Second-order bounds on the dipole moment μ_z of H₂CSH⁺

H₂CSH⁺ has a symmetric H₂C–S unit in the yz plane, with z pointing from C to S, and H′ turned about z by τ from the +y side. It has C–H = 1.10 Å, C–S = 1.63 Å, S–H′ = 1.37 Å, ∠HCS = 121°, ∠CSH′ = 99° and τ = 0°. Ĥ is the Coulomb Hamiltonian of 8 electrons (16 more are frozen) in 8 orbitals: 8a′² 9a′² 10a′² 2a″² of Hartree–Fock (RHF) in cc-pVDZ, and the lowest 4 of the 5 virtual combinations closest to the STO-3G space. Its rounded integrals define a finite-basis problem, not the continuum one. Energies are in Eh, with totals counted from E(RHF) = −436.834 Eh. The Fock levels are 8a′ −0.928 (46% on C), 9a′ −0.864 (41% on C), 10a′ −0.750 (68% on S), 2a″ −0.703 (72% on S), 3a″ −0.133 (72% on C), 11a′ 0.098 (46% on H′), 12a′ 0.212 (44% on S) and 13a′ 0.335 (48% on H). Percentages are uncertified weights of orbitals on sets of like atoms and, below, of vectors in excitations i → a of the RHF determinant (only the largest are listed).

ψ is the lowest of 924 ¹A′ states (in Cs), and A is the dipole moment μ_z, Σqz over all charges q, about the centre of nuclear charge (in D). Operators are projected on these states. Enclose ⟨A⟩ in ψ with a width quadratic in the error of the trial states φ: configuration interaction truncated by excitation rank. A sharp floor under the second level may be used. Bounds are rounded outwards. Widths are taken from the printed bounds; other table entries, intermediate steps and diagnostics use unrounded values.

As exceptions, shares of the width and ratios quoted in the text come from the printed numbers. The bound s on the sine of φ's angle to ψ is rounded up.

The one-electron matrix of A has the rounded eigenvalues −4.12, −2.38, −2.19, −1.86, 3.89, 5.01, 6.37, 7.68, and the frozen electrons add −9.18. Filling the unrounded ones from either end with 4 pairs gives A₋ = −30.3 ≤ A ≤ A₊ = 36.8. The second ¹A′ level (82% 2a″ → 3a″), rounded down, is β = 0.263. A verified Cholesky factorization of Ĥ − β plus a rank-one term proves that only ψ lies below it (this step needs the whole matrix, and is not timed below). Let E and a be the means in φ, r = (Ĥ − E)φ, σ = ‖r‖ and f = (A − a)φ. By Temple and Eckart, the sine of φ's angle to ψ is at most s = σ/√(σ² + (β − E)²).

For x ⊥ φ, subtracting [Ĥ, |x⟩⟨φ| − |φ⟩⟨x|] from A leaves ⟨A⟩ unchanged since ψ is an eigenstate (the hypervirial theorem). In φ, the mean becomes a′ = a − 2⟨r, x⟩ and the spread ρ = ‖f − Kx‖, where K is Ĥ − E projected off φ. Splitting ψ along and across φ then puts ⟨A⟩ between a′ ∓ 2sρ + s²(A∓ − a′ ∓ 2σ‖x‖), and solving Kx ≈ f removes the term linear in s.

CISDTQ5 has E = −0.0550 and σ = 0.005644, so s = 0.005644/√(0.005644² + 0.3180²) ≈ 0.0178. It has a = −1.4232, ‖f‖ = 5.657 and ⟨r, f⟩ = −5.28×10⁻⁵. On f, K has mean 0.66970 and root mean square 0.70789, so the best multiple is x = (0.66970/0.70789²) f = 1.34 f, with ρ = 5.657×√(1 − (0.66970/0.70789)²) ≈ 1.83. With x minimizing ρ among m vectors f, Kf, …:
m | ms | ρ | ‖x‖ | a′ | 2sρ | lower | upper
0 | – | 5.66 | 0 | −1.4232 | 0.201 | −1.64 | −1.21
1 | 8 | 1.83 | 7.56 | −1.4231 | 0.0651 | −1.50 | −1.34
2 | 19 | 1.16 | 8.91 | −1.4225 | 0.0413 | −1.48 | −1.36
4 | 32 | 0.430 | 10.4 | −1.4229 | 0.0152 | −1.448 | −1.395
8 | 48 | 0.0603 | 10.8 | −1.4228 | 0.00214 | −1.435 | −1.408
16 | 73 | 0.000321 | 10.8 | −1.4228 | 1.14×10⁻⁵ | −1.432 | −1.410

At m = 16 the bounds are −1.4228 − 1.14×10⁻⁵ − 0.000315×(28.88 + 0.12) and −1.4228 + 1.14×10⁻⁵ + 0.000315×(38.22 + 0.12). The two terms in ρ are then 0.10% of the width, against 93% at m = 0. The last x is 72% 2a″ → 3a″, 9.0% 9a′ → 12a′ and 7.7% 10a′ → 11a′, and its largest contributions to a′ − a are 8.8×10⁻⁵ (9a′² 10a′² 2a″² → 3a″² 11a′² 12a′²), 5.0×10⁻⁵ (8a′ 9a′ 10a′² 2a″² → 3a″² 11a′² 12a′²) and 3.1×10⁻⁵ (8a′ 9a′² 10a′ 2a″² → 3a″² 12a′² 13a′²).

Diagonalization gives −1.42281, from which these errors are counted. Each row uses the first m within 15% of its best width, and the last column divides its width by 0.576, the distance from RHF's −1.999 to the uncertified true −1.423 (A₋ or A₊ marks a bound no better than that):
φ | dimension | σ | s | error of a | of the last a′ | width at m = 0 | m used | lower | upper | relative width
RHF | 1 | 0.259 | 0.703 | −0.58 | 0.19 | 53 | 1 | −23 | 24 | 82
CISD | 87 | 0.0745 | 0.230 | 0.065 | −0.0057 | 9.0 | 4 | −3.4 | 1.0 | 7.6
CISDT | 299 | 0.0565 | 0.176 | −0.033 | −0.0018 | 6.2 | 8 | −2.4 | −0.1 | 4.0
CISDTQ | 625 | 0.0103 | 0.0325 | 0.0016 | −8.5×10⁻⁵ | 0.81 | 8 | −1.458 | −1.378 | 0.14
CISDTQ5 | 837 | 0.00564 | 0.0178 | −0.00041 | −1.5×10⁻⁵ | 0.43 | 16 | −1.432 | −1.410 | 0.038
CISDTQ56 | 913 | 0.000549 | 0.00173 | 3.7×10⁻⁶ | −1.7×10⁻⁷ | 0.040 | 16 | −1.42291 | −1.42269 | 0.00038

From CISD to CISDTQ56, s falls 130-fold, the plain width 220-fold and the corrected one 20000-fold. The RHF value, −1.9991897, is first excluded by CISDTQ, and CISDTQ56 proves that correlation in this space raises ⟨A⟩ by 0.57627 to 0.57650 D. ⟨A⟩ is negative, as CISDT is the first to prove. Of the uncertified shift, 0.576, changes of occupation (chiefly 9a′ −0.019, 10a′ −0.015, 2a″ −0.062, 3a″ +0.063 and 11a′ +0.019) supply 0.198. The other 0.378 is off-diagonal, A_pq times the density matrix, with its largest terms from 2a″–3a″ (2×3.31×0.0911 ≈ 0.60) and 9a′–12a′ (2×2.72×(−0.0264) ≈ −0.14).

Changing C–S from 1.63 Å, with new orbitals, CISDTQ56 gives:
C–S | RHF | range | s | m | ρ | a′ | lower | upper
1.40 Å | −1.2 | [−23.9, 36] | 0.00078 | 16 | 0.00018 | −0.871517 | −0.871531 | −0.871494
1.90 Å | −3.25 | [−35.2, 42.7] | 0.0043 | 16 | 0.00092 | −2.2178 | −2.2184 | −2.2169
2.20 Å | −4.21 | [−41.2, 48.8] | 0.0068 | 16 | 0.0054 | −3.1475 | −3.1494 | −3.1451
2.60 Å | −3.8 | [−49, 57] | 0.0064 | 32 | 2.9×10⁻⁵ | −3.8952 | −3.8971 | −3.8928

So ⟨A⟩ falls at each step from 1.40 Å to 2.60 Å.